Effective mass along ∇z from the ground state's density, in a tetragonal lattice with space group P4mm

In the infinite continuum, H = −∇² + (∇²√ρ)/√ρ has ground state √ρ, where

ρ = 1 − 0.4 C₁ + 0.4 C₂ − 0.2 C₃
C₁ = cos z
C₂ = sin z
C₃ = cos x cos z + cos y cos z

The coordinates are the phases of the reciprocal basis vectors, in which ∇² = ∂x² + ∂y² + 0.25∂z². For small k along ∇z the lowest band is φ|k|². Bound φ = m/m*, which is also a mean-field condensate's superfluid fraction at this density.

Bounds are rounded outwards (lower ones down, upper ones up). Percentages come from the printed numbers.

For periodic u, the state √ρ exp(iκ(z + u)) has energy κ²J, where J = ⟨ρ|∇(z + u)|²⟩ is a mean over the cell. The best u is exact to order κ², so φ = min J/0.25. Subdividing the cell proves 0.1 ≤ ρ ≤ 1.9, so φ ≥ 0.1. By Cauchy–Schwarz, any conserved current also gives a lower bound. A uniform one gives φ ≥ 1/⟨1/ρ⟩ ≥ 0.77, and straight streamlines (Leggett) the mean of each line's harmonic mean, φ ≥ 0.79. At fixed z, ρ averages to 1 − 0.4 cos z + 0.4 sin z, so the best u(z) gives the harmonic mean of that, φ ≤ 0.83.

Any u has a residual r = ∇·ρ∇(z + u), and correcting it would lower J by exactly ⟨r (−∇·ρ∇)⁻¹ r⟩. Replacing ρ there by its extremes puts the minimum between J − R/0.1 and J − R/1.9, where R = ⟨r (−∇²)⁻¹ r⟩. These ten waves are needed, with −∇²f = tf:

wave | t | mean square
f₁ = cos z | 0.25 | 1/2
f₂ = sin z | 0.25 | 1/2
f₃ = cos x sin z + cos y sin z | 1.25 | 1/2
f₄ = cos x + cos y | 1 | 1
f₅ = cos 2z | 1 | 1/2
f₆ = sin 2z | 1 | 1/2
f₇ = cos x cos 2z + cos y cos 2z | 2 | 1/2
f₈ = cos x sin 2z + cos y sin 2z | 2 | 1/2
f₉ = cos x cos y sin 2z | 3 | 1/8
f₁₀ = cos 2x sin 2z + cos 2y sin 2z | 5 | 1/2

∇z·∇C₁ = −0.25 f₂, ∇z·∇C₂ = 0.25 f₁ and ∇z·∇C₃ = −0.25 f₃. So u = 0 has r = 0.1 f₁ + 0.1 f₂ + 0.05 f₃ and R = 0.1²×(1/2)/0.25 + 0.1²×(1/2)/0.25 + 0.05²×(1/2)/1.25 ≈ 0.04100, giving −0.64 ≤ φ ≤ 0.92, which gains nothing from below. Next vary u in f₁, f₂ and f₃.

−∇·(C₁∇f₁) = (1/4) f₅
−∇·(C₂∇f₁) = (1/4) f₆
−∇·(C₃∇f₁) = (1/4) f₇
−∇·(C₁∇f₂) = (1/4) f₆
−∇·(C₂∇f₂) = −(1/4) f₅
−∇·(C₃∇f₂) = (1/4) f₈
−∇·(C₁∇f₃) = (3/4) f₈
−∇·(C₂∇f₃) = (1/2) f₄ − (3/4) f₇
−∇·(C₃∇f₃) = (1/4) f₆ + (3/2) f₉ + (5/8) f₁₀

With coefficients c₁, c₂ and c₃, J = 0.25 − 0.1 c₁ − 0.1 c₂ − 0.05 c₃ + 0.125 c₁² + 0.125 c₂² + 0.625 c₃². Near its minimum, u = 0.4 f₁ + 0.4 f₂ + 0.04 f₃ has J ≈ 0.209 and
r = −0.008 f₄ + 0.08 f₅ + 0.002 f₆ + 0.032 f₇ + 0.032 f₈ + 0.012 f₉ + 0.005 f₁₀.
Then R ≈ 0.0037865 (its largest parts being 85% from f₅, 6.8% from f₈ and 6.8% from f₇), so 0.68 ≤ φ ≤ 0.83. The best u has the symmetry of ∇z·∇ρ, and all such waves up to a cutoff give:

symmetrized waves in u | J/0.25 ≤ | φ ≥ | φ ≤ | width/(1 − φ) | time
7 with t ≤ 1.25 | 0.822 | 0.784 | 0.820 | 20% | 9 ms
18 with t ≤ 3.25 | 0.8170 | 0.8131 | 0.8168 | 2.0% | 0.8 ms
44 with t ≤ 7.25 | 0.81640 | 0.81600 | 0.81638 | 0.21% | 1 ms
100 with t ≤ 14 | 0.816331 | 0.816296 | 0.816329 | 0.018% | 10 ms
225 with t ≤ 26.25 | 0.8163241 | 0.8163226 | 0.8163241 | 0.00082% | 12 ms

So 1.2250036 ≤ m*/m ≤ 1.2250059. Second order in ρ − 1 gives 1 − 0.04100/0.25, which is provably too high, by about 11% of 1 − φ. Along ∇x, φ lies in [0.990, 0.991], so that direction is lighter.

Changing the modulation gives:

ρ | second order | certified φ
1 − 0.2 C₁ + 0.2 C₂ − 0.1 C₃ | 0.959 | [0.958, 0.959]
1 + 0.4 C₂ − 0.2 C₃ | 0.916 | [0.911, 0.912]
1 − 0.4 C₁ − 0.2 C₃ | 0.916 | [0.910, 0.911]
1 − 0.4 C₁ + 0.4 C₂ | 0.840 | [0.824, 0.825]